A parabolic quantum dot with Dresselhaus coupling in a magnetic field

An electron in the continuum plane has H = ½π² + 18r² + (1/3)(σ_xπ_x − σ_yπ_y), with π = p + 1.75(−y, x) for a field B = 3.5, Pauli matrices σ and ħ = m = e = 1. Enclose E, the lowest level with J = L_z − σ_z/2 = −1/2.

Bounds, including intermediate ones, are rounded outwards (lower ones down, upper ones up). Relative gaps and percentages come from the printed numbers.

The Fock–Darwin frequencies are Ω = √(36 + 3.0625) = 6.25 and Ω ± B/2 = 8 and 4.5. With n₊ and n₋ circular quanta, L_z = n₊ − n₋ and the energy is 6.25 + 8n₊ + 4.5n₋. The coupling raises n₊ while turning ↓ to ↑, with the squared element (1/3·8)²(n₊ + 1)/6.25 = (256/225)(n₊ + 1), and raises n₋ while turning ↑ to ↓, with 0.36(n₋ + 1). The sector is a chain with energies aᵢ and bonds bᵢ from i to i + 1:
i | n₊, n₋, spin | aᵢ | bᵢ²
0 | 0, 0, ↑ | 6.25 | 0.36
1 | 0, 1, ↓ | 10.75 | 256/225
2 | 1, 1, ↑ | 18.75 | 0.72
3 | 1, 2, ↓ | 23.25 | 512/225
4 | 2, 2, ↑ | 31.25 | 1.08
5 | 2, 3, ↓ | 35.75 | 256/75

Read as a gauge field, the coupling costs 1/9, and the diamagnetic inequality gives H ≥ 6 − 1/9 = 53/9. Completing a square on each mode instead leaves 6.25 − 32/225 for ↓ and 6.25 − 0.08 for ↑, so H ≥ 5497/900.

Cutting the chain gives upper bounds. For lower bounds, Cauchy–Schwarz trades each bond b of the tail for shifts −w and −b²/w of its two sites. If the tail then stays above ε, there are at most as many levels below ε as negative pivots dᵢ = aᵢ − ε − bᵢ²/dᵢ₊₁.

Keep 3 sites, with w alternating between 0.043 and 0.092 from b₂ on. Site 3 becomes 23.25 − 0.092 − 0.72/0.043 ≥ 6.4138139, and site 4 becomes 31.25 − 0.043 − (512/225)/0.092 ≥ 6.4727004. Every two sites these rise by 4.1 and 0.13. At ε = 6.1698117:
  d₂ = 12.5801883 − 0.043 ≈ 12.537188
  d₁ = 4.5801883 − (256/225)/12.537188 ≈ 4.48943607
  d₀ = 0.0801883 − 0.36/4.48943607 ≈ 0.000000055
With no negative pivots, E ≥ 6.1698117. The plain cut at ε = 6.1698172 has
  d₂ = 12.5801828
  d₁ = 4.5801828 − (256/225)/12.580183 ≈ 4.48974073
  d₀ = 0.0801828 − 0.36/4.48974073 ≈ −0.0000000038
With one negative pivot, E ≤ 6.1698172.

Keep 4 sites, with w alternating between 0.092 and 0.037 from b₃ on. Site 4 becomes 31.25 − 0.037 − (512/225)/0.092 ≥ 6.478700483, and site 5 becomes 35.75 − 0.092 − 1.08/0.037 ≥ 6.468810810. Every two sites these rise by 0.13 and 2.8. At ε = 6.169811832:
  d₃ = 17.080188168 − 0.092 ≈ 16.9882
  d₂ = 12.580188168 − 0.72/16.9882 ≈ 12.5378058
  d₁ = 4.580188168 − (256/225)/12.5378058 ≈ 4.489440409
  d₀ = 0.080188168 − 0.36/4.489440409 ≈ 0.00000000039
With no negative pivots, E ≥ 6.169811832. The plain cut at ε = 6.169811862 has
  d₃ = 17.080188138
  d₂ = 12.580188138 − 0.72/17.0802 ≈ 12.538034
  d₁ = 4.580188138 − (256/225)/12.538034 ≈ 4.489442031
  d₀ = 0.080188138 − 0.36/4.489442031 ≈ −0.00000000064
With one negative pivot, E ≤ 6.169811862.

In exact arithmetic, with gaps relative to the oscillator energy 6.25:
sites | first w | lower | upper | relative gap | seconds
1 | 0.081 | 6.168 | 6.251 | 0.013 | 0.03
2 | 0.092 | 6.1697 | 6.1714 | 2.7e-4 | 0.03
3 | 0.043 | 6.1698117 | 6.1698172 | 8.8e-7 | 0.04
4 | 0.092 | 6.169811832 | 6.169811862 | 4.8e-9 | 0.04

The eigenstate's weights on sites 0 to 3 are about 0.9823, 0.0175, 1.3e-4 and 3.2e-7 (uncertified). They give ⟨σ_z⟩ ≈ 0.965. Second-order perturbation theory from site 0 gives 6.25 − 0.36/4.5 ≈ 6.170000, which is above the best upper bound by 0.0030% of 6.25.

The lowest level at six values of J:
J | without the coupling | lower | upper
3/2 | 14.25 | 13.97408 | 13.97409
1/2 | 6.25 | 6.10973 | 6.10974
−1/2 | 6.25 | 6.16981 | 6.16982
−3/2 | 10.75 | 10.59235 | 10.59236
−5/2 | 15.25 | 15.01737 | 15.01738
−7/2 | 19.75 | 19.44464 | 19.44465
Of these, J = 1/2 is the lowest. Any other J has n₊ ≥ 2 or n₋ ≥ 4, so its quanta carry at least 16. Completing squares with a share 0.1 of that energy absorbs the coupling, and leaves at least 6.25 + 0.9·16 + min(−(32/225)/0.1, −0.08/0.1) ≥ 19.227, so J = 1/2 is the ground state.